A particle in a heptomino

· A · ·
B C D E
F · · G

A to G are unit squares. Bound the lowest eigenvalue λ of the continuum −∇² in the lettered region, with ψ = 0 on its walls. Then bound the probabilities of some well-occupied squares.

Bounds, including those on probabilities, are rounded outwards (lower ones down, upper ones up). Gaps and the probabilities' ranges come from the printed bounds.

Enlarging the region lowers λ, so the enclosing 4×3 box gives λ ≥ π²(1/16 + 1/9) ≥ 1.713. Rounding it into a disc of the same area 7 also lowers it (Faber–Krahn), so λ ≥ 2.4048²π/7 ≥ 2.595. Along a wall-to-wall chord of length ℓ, the kinetic energy is at least π²/ℓ² per unit probability. Summed over the axis-parallel chords through a point, 1/ℓ² is 1/16 + 1/4 = 5/16 in B, C and E; 1/16 + 1 = 17/16 in D; 1/4 + 1 = 5/4 in A, F and G. So λ ≥ 5π²/16 ≥ 3.084.

The inscribed 4×1 rectangle BCDE gives λ ≤ 17π²/16 ≤ 10.49. A better trial state mixes the normalized ground states of four rectangles, each extended by zero: u₁ on BCDE (4×1, level 10.49), u₂ on AC (1×2, level 12.34), u₃ on BF (1×2, level 12.34) and u₄ on EG (1×2, level 12.34). Where they overlap, (∫uᵢuⱼ, ∫∇uᵢ·∇uⱼ) is (0.347, 1.08) for u₁u₂; (0.144, 0.445) for u₁u₃ and u₁u₄. These are rounded to the safe side, and ψ = 5u₁ + 3u₂ + u₃ + u₄ has ∫ψ² ≥ 49.29 and ∫|∇ψ|² ≤ 439.29, so λ ≤ 8.913.

Hersch's method gives each shared edge its own number p, and adds p∫ψ² over that edge to the energy on one side and −p∫ψ² on the other, which changes nothing in total. Each square then separates into intervals with these Robin coefficients at their ends (∞ at walls), and λ is at least the lowest square's level. The table gives each interval's two coefficients and its ground state, with rounded constants and coordinates measured within the square, and adds up the exact levels, each rounded down.

square | x ends: ground state | y ends: ground state | level ≥
A | (∞, ∞): sin(πx) | (−1.9, ∞): sinh(1.80(1−y)) | 9.86 − 3.24 = 6.62
B | (∞, −0.4): sin(1.26x) | (1.9, ∞): sin(2.27(1−y)) | 1.59 + 5.14 = 6.73
C | (0.4, 1.7): cos(1.25x − 0.31) | (∞, 1.9): sin(2.27y) | 1.55 + 5.14 = 6.69
D | (−1.7, 0.4): cosh(1.76(1−x) + 0.23) | (∞, ∞): sin(πy) | −3.12 + 9.86 = 6.74
E | (−0.4, ∞): sin(1.26(1−x)) | (1.9, ∞): sin(2.27(1−y)) | 1.59 + 5.14 = 6.73
F | (∞, ∞): sin(πx) | (∞, −1.9): sinh(1.80y) | 9.86 − 3.24 = 6.62
G | (∞, ∞): sin(πx) | (∞, −1.9): sinh(1.80y) | 9.86 − 3.24 = 6.62

Hence λ ≥ 6.62, set by A, F and G. Subdividing tightens this. Each row below uses the optimal p on its grid for the lower bound, and Rayleigh–Ritz with piecewise biquadratic functions for the upper one. Graded parts grow as 1:3:5:… from both ends.

parts per side | numbers p | functions | lower | upper | gap/upper | time
1 | 6 | 13 | 6.70 | 7.97 | 16% | 7 ms
2 equal | 40 | 81 | 7.04 | 7.84 | 10% | 10 ms
4 equal | 192 | 385 | 7.37 | 7.76 | 5.0% | 30 ms
8 equal | 832 | 1665 | 7.55 | 7.73 | 2.3% | 80 ms
8 graded | 832 | 1665 | 7.632 | 7.714 | 1.1% | 80 ms
16 graded | 3456 | 6913 | 7.687 | 7.712 | 0.32% | 0.4 s

The certificate's 6.62 closes 76% of the gap between the chords' 3.084 and the upper bound 7.712.

Add a potential ±v where the ground state has probability P. As a trial state it gives λ(±v) ≤ λ ± vP, so with λ ≤ 7.712, Hersch's lower bounds on λ(+v) and λ(−v) confine P.

place | v | λ(+v) ≥ | λ(−v) ≥ | proved range of P | best trial state
C | 1 | 8.197 | 7.087 | 48.5% to 62.5% | 55.8%
B | 1 | 7.844 | 7.437 | 13.2% to 27.5% | 19.9%
A | 2 | 7.851 | 7.413 | 6.9% to 15.0% | 10.5%
D | 2 | 7.811 | 7.406 | 4.9% to 15.3% | 9.3%